A one-dimensional cluster A₄B₂ with contact forces

The real line holds four bosons A of mass 4 and two bosons B of mass 9. H = Σpᵢ²/2mᵢ + Σgᵢⱼδ(xᵢ − xⱼ) over 15 pairs (ħ = 1), where g(AA) = −1, g(AB) = −2 and g(BB) = −2. Is A₄B₂ stable, and where is the bottom E of its spectrum?

Decimal bounds, including those on the margin of stability, are rounded outwards (lower ones down, upper ones up). Percentages come from the printed bounds.

A pair of reduced mass μ has the cusp exp(−κ|x|), with κ = −μg: κ(AA) = 1 × 2 = 2, κ(AB) = 2 × 36/13 = 72/13 and κ(BB) = 2 × 9/2 = 9. So A₂ is bound at −½ × 2 × 1 = −1, AB is bound at −½ × 72/13 × 2 = −72/13 and B₂ is bound at −½ × 9 × 2 = −9.

Hall–Post: the internal kinetic energy is the sum of the pairs' relative ones with weights (mᵢ + mⱼ)/34, and each weight divides that pair's energy. That gives E ≥ −6 × 1/(4/17) − 8 × (72/13)/(13/34) − 9/(9/17) = −53533/338 ≥ −158.3817.

Barta: E is at least the least Hψ/ψ of any positive ψ. The product ψ of the 15 cusps cancels every δ, and decays in each gap at the rate a = Σκ of the pairs spanning it. With vᵢ = −∂ᵢ ln ψ/mᵢ, the nine orderings up to reflection have
ordering | a | v | Hψ/ψ = −Σ½mv² | probability, rounded to sum to 1
AAAABB | 222/13, 392/13, 510/13, 576/13, 405/13 | −111/26, −85/26, −59/26, −33/26, 19/13, 45/13 | −22795/169 | 0.0892
AAABAB | 222/13, 392/13, 510/13, 483/13, 405/13 | −111/26, −85/26, −59/26, 3/13, 3/2, 45/13 | −21427/169 | 0.1064
AAABBA | 222/13, 392/13, 510/13, 483/13, 222/13 | −111/26, −85/26, −59/26, 3/13, 29/13, 111/26 | −21499/169 | 0.1942
AABAAB | 222/13, 392/13, 509/13, 483/13, 405/13 | −111/26, −85/26, −1, 1/2, 3/2, 45/13 | −20491/169 | 0.1066
AABABA | 222/13, 392/13, 509/13, 483/13, 222/13 | −111/26, −85/26, −1, 1/2, 29/13, 111/26 | −20563/169 | 0.1945
AABBAA | 222/13, 392/13, 509/13, 392/13, 222/13 | −111/26, −85/26, −1, 1, 85/26, 111/26 | −21067/169 | 0.1199
ABAAAB | 222/13, 483/13, 509/13, 483/13, 405/13 | −111/26, −29/13, −1/2, 1/2, 3/2, 45/13 | −19987/169 | 0.0866
ABAABA | 222/13, 483/13, 509/13, 483/13, 222/13 | −111/26, −29/13, −1/2, 1/2, 29/13, 111/26 | −1543/13 | 0.0789
BAAAAB | 405/13, 483/13, 509/13, 483/13, 405/13 | −45/13, −3/2, −1/2, 1/2, 3/2, 45/13 | −19915/169 | 0.0237
The least value, in AAAABB, proves E ≥ −22795/169 ≥ −134.8817. The probabilities go as 1/Πa, halved for AABBAA, ABAABA and BAAAAB with no separate mirror image, and averaging with their unrounded values gives E ≤ −124.1631.

The v need not be a gradient. Squaring ∂ᵢ + mᵢvᵢ proves E ≥ −max Σ½mv² whenever the separation speeds of two neighbours, before and after their exchange, add up to at least −2g: 2 for AA, 4 for AB and 4 for BB. The optimum rounds to this, with v reversed and negated in mirror images.
ordering | v | Σ½mv²
AAAABB | −4.14, −3.14, −2.14, −1.14, 1.35, 3.35 | 124.4593
AAABAB | −4.19, −3.19, −2.19, 0.09, 1.6, 3.46 | 124.08525
AAABBA | −4.2, −3.2, −2.2, 0.18, 2.18, 4.32 | 124.2964
AABAAB | −4.24, −3.24, −1.14, 0.58, 1.58, 3.52 | 124.221
AABABA | −4.27, −3.27, −1.09, 0.53, 2.27, 4.33 | 124.4457
AABBAA | −4.26, −3.26, −1, 1, 3.26, 4.26 | 124.1008
ABAAAB | −4.3, −2.36, −0.46, 0.54, 1.54, 3.54 | 124.185
ABAABA | −4.32, −2.32, −0.5, 0.5, 2.32, 4.32 | 124.0912
BAAAAB | −3.56, −1.5, −0.5, 0.5, 1.5, 3.56 | 124.0624
In AAABBA, for instance, AA has 2 × 1 = 2, AB has 2.38 + 1.62 = 4 with AABABA, BB has 2 × 2 = 4 and BA has 2.14 + 1.86 = 4 with AAABAB. Hence E ≥ −124.4593.

For an upper bound, let the rate in a gap depend freely on the two groups that it separates: a = 17.1 for A–A₃B₂, 31.2 for B–A₄B, 30 for A₂–A₂B₂, 37.5 for AB–A₃B, 43.3 for B₂–A₄, 38.7 for A₃–AB₂ and 39.5 for A₂B–A₂B.
ordering | probability | v | Σ½mv² | contacts Σga
AAAABB | 0.0932 | −4.275, −3.225, −2.175, −1.15, 121/90, 52/15 | 131.7 | −17.1 − 30 − 38.7 − 86.6 − 62.4 = −234.8
AAABAB | 0.1077 | −4.275, −3.225, −2.175, 2/15, 1.575, 52/15 | 125.9 | −17.1 − 30 − 77.4 − 75 − 62.4 = −261.9
AAABBA | 0.1964 | −4.275, −3.225, −2.175, 2/15, 34/15, 4.275 | 126.6 | −17.1 − 30 − 77.4 − 75 − 34.2 = −233.7
AABAAB | 0.1055 | −4.275, −3.225, −19/18, 0.5, 1.575, 52/15 | 121.9 | −17.1 − 60 − 79 − 37.5 − 62.4 = −256
AABABA | 0.1924 | −4.275, −3.225, −19/18, 0.5, 34/15, 4.275 | 122.5 | −17.1 − 60 − 79 − 75 − 34.2 = −265.3
AABBAA | 0.1203 | −4.275, −3.225, −19/18, 19/18, 3.225, 4.275 | 124.7 | −17.1 − 60 − 79 − 60 − 17.1 = −233.2
ABAAAB | 0.0844 | −4.275, −34/15, −0.5, 0.5, 1.575, 52/15 | 119.7 | −34.2 − 75 − 39.5 − 37.5 − 62.4 = −248.6
ABAABA | 0.0770 | −4.275, −34/15, −0.5, 0.5, 34/15, 4.275 | 120.3 | −34.2 − 75 − 39.5 − 75 − 34.2 = −257.9
BAAAAB | 0.0231 | −52/15, −1.575, −0.5, 0.5, 1.575, 52/15 | 119.1 | −62.4 − 37.5 − 39.5 − 37.5 − 62.4 = −239.3
The unrounded entries give E ≤ −124.2048, and sums of 3, 8 and 24 such functions, which lack in–out correlation between identical particles, give −124.2164, −124.2187 and −124.2233 (0.82 s).

Against E ≤ −124.2233, relative gaps are 27% for Hall–Post, 8.6% for Barta and 0.027% for the unrounded v, whose bound is −124.2565 (20 ms). Uncertified, the optimum's multipliers (and the trial state) give probability 0.198 (0.197) to AAABBA, 0.191 (0.193) to AABABA and 0.120 (0.120) to AABBAA, the trial state's three likeliest orderings, while ⟨δ⟩ is 7.91 (7.93) for AA, 10.70 (10.68) for AB and 14.93 (14.98) for BB.

The same bound on the fragments gives thresholds of at least −83.2649 for A + A₃B₂, at least −52.0437 for A₂ + A₂B₂, at least −49.3910 for B + A₄B, at least −34.7738 for AB + A₃B, at least −30.6101 for A₃ + AB₂, at least −29.9018 for A₂B + A₂B and −19 for B₂ + A₄. So A₄B₂ is stable, by at least 40.9584, or about 33% of |E|.